At which order in the interaction does each density-matrix bound fail? HBePH₂, (4e, 5o)

The model geometry is Cs, with these bond lengths in Å: Be–P 2.06; Be–H1 1.34; P–H2, P–H3 1.40. Angles: P–Be–H1 180°, H2–P–Be 93°, H2–P–H3 96°. H is the Coulomb Hamiltonian of 4 electrons in the 5 active orbitals of a ¹A′ CASSCF/cc-pVDZ solution, with 9 inner orbitals (7 a′, 2 a″) kept full. The orbitals listed are the canonical Hartree–Fock orbitals of this H. This finite model is defined by its integrals in double precision, and its lower bounds say nothing about the continuum.

Orbitals (Cs labels; main atomic weights; outer means beyond the valence shells):
1 (a′): σ(Be–P); P 3p 56%, P 3s 18%
2 (a′): on P; P 3p 77%, P 3s 12%
3 (a″): σ*(P–H); P 3p 44%, H2/H3 1s 29%, non-valence 26%
4 (a′): σ*(Be–P); P 3p 23%, Be 2p 21%, Be 2s 13%, non-valence 31%
5 (a′): partly outer

The determinant Φ with occupations |22000⟩ lies at −357.1097 hartree. E is H's lowest singlet eigenvalue, in millihartree (mEh) from there, and −E will be called the correlation energy. Now let F be Φ's Fock operator and H(λ) = F + λ(H − F), with integrals again in double precision. E(λ) is its lowest singlet eigenvalue minus ⟨Φ|H(λ)|Φ⟩. How do the lower bounds on E(λ)/λ² depend on λ?

Energy bounds are rounded outwards (lower ones down, upper ones up). The gaps and percentages that follow come from the printed numbers, and are rounded up where marked ≤.

⟨H⟩ is linear in the one- and two-electron density matrices (the moments), so its minimum under conditions that every state obeys is a lower bound, here certified in interval arithmetic. The minimizing moments are called the optimum. With annihilators a, occupations n = a†a and their total N, ⟨B†B⟩ ≥ 0 for any linear combination B of monomials aa (D), a†a† (Q) or a†a (G). For aaa (T1) or a†aa (T2), the three-electron terms cancel in ⟨B†B + BB†⟩ ≥ 0. The moments are spin-invariant, and obey the sum rules ⟨X(N − 4)⟩ = ⟨XS_z⟩ = 0 for X = 1 or a†a.

The orbital energies are −451, −369, 349, 359, 447 mEh. As λ → 0, E/λ² tends to the MP2 energy. In it, moving electrons i,j → a,b gives −c(x² + y² − xy)/Δ, with the repulsion integrals x = (i,a|j,b) and y = (i,b|j,a), the rise Δ in orbital energies, and c = 1, 2 or 4 orderings of the indices. The largest terms are:
1,2 → 4,5: (1,4|2,5) = −26 and (1,5|2,4) = 35, so −4×(26² + 35² + 26×35)/1626 = −6.9
2,2 → 4,4: (2,4|2,4) = 93, so −93²/1456 = −5.9
2,2 → 5,5: (2,5|2,5) = 70, so −70²/1632 = −3.0
1,2 → 3,3: (1,3|2,3) = 39, so −2×39²/1518 = −2.0
2,2 → 3,3: (2,3|2,3) = 50, so −50²/1436 = −1.7
1,1 → 5,5: (1,5|1,5) = 55, so −55²/1796 = −1.7
1,1 → 4,4: (1,4|1,4) = 51, so −51²/1620 = −1.6
From unrounded integrals, all terms add up to −24.87 (uncertified).

Bounds on E/λ², from above by the numerically exact full-CI state Ψ, with each gap as a share of that correlation energy. Pauli caps each spin orbital at one electron, and – was not solved.
λ | weight of Φ | upper | D+Pauli | DQ | DG | DQG | DQG+T1 | DQG+T1+T2
1/32 | 0.99998 | −25.0834 | −5263 (20882%) | −63.5 (153%) | −26.063 (3.9%) | −25.583 (2.0%) | −25.0836 (≤ 0.00080%) | –
1/16 | 0.99994 | −25.3027 | −2679 (10488%) | −64.0 (153%) | −26.294 (3.9%) | −25.808 (2.0%) | −25.3033 (0.0024%) | –
1/8 | 0.9997 | −25.7534 | −1389 (5293%) | −65.2 (153%) | −26.771 (4.0%) | −26.273 (2.0%) | −25.7555 (0.0082%) | −25.7535 (≤ 0.00039%)
1/4 | 0.9989 | −26.7055 | −748 (2701%) | −67.8 (154%) | −27.792 (4.1%) | −27.262 (2.1%) | −26.7149 (0.035%) | −26.7057 (≤ 0.00075%)
1/2 | 0.9946 | −28.8435 | −435 (1408%) | −73.8 (156%) | −30.152 (4.5%) | −29.516 (2.3%) | −28.8896 (0.16%) | −28.8437 (≤ 0.00070%)
1 | 0.969 | −34.3879 | −291 (746%) | −91.0 (165%) | −36.77 (6.9%) | −35.636 (3.6%) | −34.643 (0.74%) | −34.3929 (0.015%)
2 | 0.677 | −56.400 | −222.1 (294%) | −155.9 (176%) | −66.98 (19%) | −66.08 (17%) | −61.65 (9.3%) | −56.963 (1.0%)
−1/2 | 0.9969 | −21.8668 | −403 (1743%) | −55.2 (152%) | −22.771 (4.1%) | −22.346 (2.2%) | −21.8869 (0.092%) | −21.8669 (≤ 0.00046%)
−1 | 0.990 | −19.5158 | −238 (1120%) | −49.3 (153%) | −20.465 (4.9%) | −20.054 (2.8%) | −19.5723 (0.29%) | −19.5162 (0.0020%)
seconds at λ = 1 | – | – | 0.01 | 0.01 | 0.02 | 0.02 | 0.04 | 0.1

If a gap in E goes as λᵖ, then doubling λ multiplies the gap in E/λ² by 2ᵖ⁻².
conditions | λ | p
D+Pauli | 1/32 to 1/16 | 2 + log₂(2653.6973/5237.9166) = 1.0
DQ | 1/32 to 1/16 | 2 + log₂(38.6973/38.4166) = 2.0
DG | 1/32 to 1/16 | 2 + log₂(0.9913/0.9796) = 2.0
DQG | 1/32 to 1/16 | 2 + log₂(0.5053/0.4996) = 2.0
DQG+T1 | 1/8 to 1/4 | 2 + log₂(0.0094/0.0021) = 4.2
To judge by these couplings: D+Pauli fails already at first order; DQ, DG and DQG get the second-order (MP2) term wrong; DQG+T1 has an error that falls much faster than λ²; DQG+T1+T2 is too tight to measure.

An eigenvalue is the least value of a condition's mean square over B with coefficients of norm 1. These are uncertified, like the moments below (– if above −10⁻⁵).
λ | 1/8 | 1/4 | 1/2 | 1 | 2 | −1/2 | −1
G at the DQ optimum | −0.0016 | −0.0069 | −0.032 | −0.17 | −0.70 | −0.018 | −0.055
T1 at the DQG optimum | −0.00002 | −0.00009 | −0.00040 | −0.0022 | −0.063 | −0.00020 | −0.00060
T2 at the DQG optimum | −0.00004 | −0.00015 | −0.00071 | −0.0041 | −0.11 | −0.00042 | −0.0014

At λ = 1/4, the DQ optimum violates G, for example on orbitals 4 [σ*(Be–P)] and 5 [partly outer]. Take B₁ = a†₄↑a₅↑ and B₂ = a†₅↓a₄↓.
rounded mean of | Ψ | DQ
B₁†B₁ = (1−n₄↑)n₅↑ = n₅↑ − n₄↑n₅↑ | 0.0003 | 0.0000
B₂†B₂ = n₄↓(1−n₅↓) = n₄↓ − n₄↓n₅↓ | 0.0004 | 0.0000
B₁†B₂ = a†₅↑a₄↑a†₅↓a₄↓ = a†₅↑a†₅↓a₄↓a₄↑ | 0.0003 | 0.0017
In the last column B₁ has a mean square of about zero, which by Cauchy–Schwarz leaves no room for such a cross term. For B = B₁ − B₂, ⟨B†B⟩ = 0.0000 + 0.0000 − 2×0.0017 = −0.0034, against 0.0001 in Ψ.

At λ = 1/4, the DQG optimum violates T1, for example on orbitals 1 [σ(Be–P)], 2 [on P] and 3 [σ*(P–H)]. Take B₁ = a₃↑a₂↓a₂↑ and B₂ = a₃↑a₁↓a₁↑ (braces are anticommutators).
rounded mean of | Ψ | DQG
{B₁†, B₁} = n₂↑n₂↓n₃↑ + (1−n₂↑)(1−n₂↓)(1−n₃↑) = 1 − n₂↑ − n₂↓ − n₃↑ + n₂↑n₂↓ + n₂↑n₃↑ + n₂↓n₃↑ | 0.000505 | 0.000445
{B₂†, B₂} = n₁↑n₁↓n₃↑ + (1−n₁↑)(1−n₁↓)(1−n₃↑) | 0.000229 | 0.000169
{B₁†, B₂} = [n₃↑ + (1−n₃↑)]a†₂↑a†₂↓a₁↓a₁↑ = a†₂↑a†₂↓a₁↓a₁↑ | 0.000316 | 0.000297
In the last column the cross term's size exceeds the Cauchy–Schwarz limit √(0.000445×0.000169) = 0.000274. For B = B₁ − 2B₂, ⟨B†B + BB†⟩ = 0.000445 + 4×0.000169 − 4×0.000297 = −0.000067, against 0.000157 in Ψ.

At λ = 1/4, the DQG optimum violates T2, for example on orbitals 1 [σ(Be–P)], 2 [on P] and 4 [σ*(Be–P)]. Take B₁ = a†₄↓a₂↑a₁↑, B₂ = a†₂↓a₄↑a₁↑ and B₃ = a†₁↓a₄↑a₂↑.
rounded mean of | Ψ | DQG
{B₁†, B₁} = n₁↑n₂↑(1−n₄↓) + (1−n₁↑)(1−n₂↑)n₄↓ = n₄↓ + n₁↑n₂↑ − n₁↑n₄↓ − n₂↑n₄↓ | 0.998855 | 0.998952
{B₂†, B₂} = n₁↑(1−n₂↓)n₄↑ + (1−n₁↑)n₂↓(1−n₄↑) | 0.000441 | 0.000394
{B₃†, B₃} = (1−n₁↓)n₂↑n₄↑ + n₁↓(1−n₂↑)(1−n₄↑) | 0.000293 | 0.000205
{B₁†, B₂} = −[n₁↑ + (1−n₁↑)]a†₂↑a†₂↓a₄↓a₄↑ = −a†₂↑a†₂↓a₄↓a₄↑ | 0.017379 | 0.017479
{B₁†, B₃} = [n₂↑ + (1−n₂↑)]a†₁↑a†₁↓a₄↓a₄↑ = a†₁↑a†₁↓a₄↓a₄↑ | −0.008288 | −0.007771
{B₂†, B₃} = −[n₄↑ + (1−n₄↑)]a†₁↑a†₁↓a₂↓a₂↑ = −a†₁↑a†₁↓a₂↓a₂↑ | −0.000316 | −0.000297
For B = B₁ − 61B₂ − 51B₃, the last column gives ⟨B†B + BB†⟩ = 0.998952 + 3721×0.000394 + 2601×0.000205 − 122×0.017479 + 102×0.007771 − 6222×0.000297 = −0.189499, against 0.160895 in Ψ.

At λ = 2, the DQG optimum violates T1, for example on orbitals 1 [σ(Be–P)], 2 [on P], 3 [σ*(P–H)] and 4 [σ*(Be–P)]. Take B₁ = a₄↑a₃↓a₃↑, B₂ = a₄↑a₂↑a₁↓ and B₃ = a₄↑a₂↓a₁↑.
rounded mean of | Ψ | DQG
{B₁†, B₁} = n₃↑n₃↓n₄↑ + (1−n₃↑)(1−n₃↓)(1−n₄↑) = 1 − n₃↑ − n₃↓ − n₄↑ + n₃↑n₃↓ + n₃↑n₄↑ + n₃↓n₄↑ | 0.747 | 0.753
{B₂†, B₂} = n₁↓n₂↑n₄↑ + (1−n₁↓)(1−n₂↑)(1−n₄↑) | 0.051 | 0.068
{B₃†, B₃} = n₁↑n₂↓n₄↑ + (1−n₁↑)(1−n₂↓)(1−n₄↑) | 0.046 | 0.047
{B₁†, B₂} = [n₄↑ + (1−n₄↑)]a†₃↑a†₃↓a₂↑a₁↓ = a†₃↑a†₃↓a₂↑a₁↓ | 0.151 | 0.189
{B₁†, B₃} = [n₄↑ + (1−n₄↑)]a†₃↑a†₃↓a₂↓a₁↑ = a†₃↑a†₃↓a₂↓a₁↑ | −0.151 | −0.189
{B₂†, B₃} = [n₄↑ + (1−n₄↑)]a†₁↓a†₂↑a₂↓a₁↑ = a†₁↓a†₂↑a₂↓a₁↑ | −0.031 | −0.011
For B = B₁ − 2B₂ + 3B₃, the last column gives ⟨B†B + BB†⟩ = 0.753 + 4×0.068 + 9×0.047 − 4×0.189 − 6×0.189 + 12×0.011 = −0.310, against 0.227 in Ψ.

At λ = −1, the DG optimum violates Q, for example on orbitals 1 [σ(Be–P)], 2 [on P], 4 [σ*(Be–P)] and 5 [partly outer]. Take B₁ = a†₅↑a†₅↓, B₂ = a†₄↑a†₄↓, B₃ = a†₂↑a†₂↓ and B₄ = a†₁↑a†₁↓.
rounded mean of | Ψ | DG
B₁†B₁ = (1−n₅↑)(1−n₅↓) = 1 − n₅↑ − n₅↓ + n₅↑n₅↓ | 0.9951 | 0.9948
B₂†B₂ = (1−n₄↑)(1−n₄↓) = 1 − n₄↑ − n₄↓ + n₄↑n₄↓ | 0.9939 | 0.9939
B₃†B₃ = (1−n₂↑)(1−n₂↓) = 1 − n₂↑ − n₂↓ + n₂↑n₂↓ | 0.0041 | 0.0037
B₄†B₄ = (1−n₁↑)(1−n₁↓) = 1 − n₁↑ − n₁↓ + n₁↑n₁↓ | 0.0019 | 0.0022
B₁†B₂ = a₅↓a₅↑a†₄↑a†₄↓ = a†₄↑a†₄↓a₅↓a₅↑ | 0.0023 | 0.0025
B₁†B₃ = a₅↓a₅↑a†₂↑a†₂↓ = a†₂↑a†₂↓a₅↓a₅↑ | 0.0332 | 0.0339
B₁†B₄ = a₅↓a₅↑a†₁↑a†₁↓ = a†₁↑a†₁↓a₅↓a₅↑ | 0.0260 | 0.0287
B₂†B₃ = a₄↓a₄↑a†₂↑a†₂↓ = a†₂↑a†₂↓a₄↓a₄↑ | 0.0483 | 0.0506
B₂†B₄ = a₄↓a₄↑a†₁↑a†₁↓ = a†₁↑a†₁↓a₄↓a₄↑ | 0.0256 | 0.0288
B₃†B₄ = a₂↓a₂↑a†₁↑a†₁↓ = a†₁↑a†₁↓a₂↓a₂↑ | 0.0027 | 0.0013
For B = B₁ + B₂ − 13B₃ − 10B₄, the last column gives ⟨B†B⟩ = 0.9948 + 0.9939 + 169×0.0037 + 100×0.0022 + 2×0.0025 − 26×0.0339 − 20×0.0287 − 26×0.0506 − 20×0.0288 + 260×0.0013 = −0.1700, against 0.4275 in Ψ.

The DQ gap is 24 times the DG gap with repulsion (λ = 1), and 31 times it with attraction (λ = −1).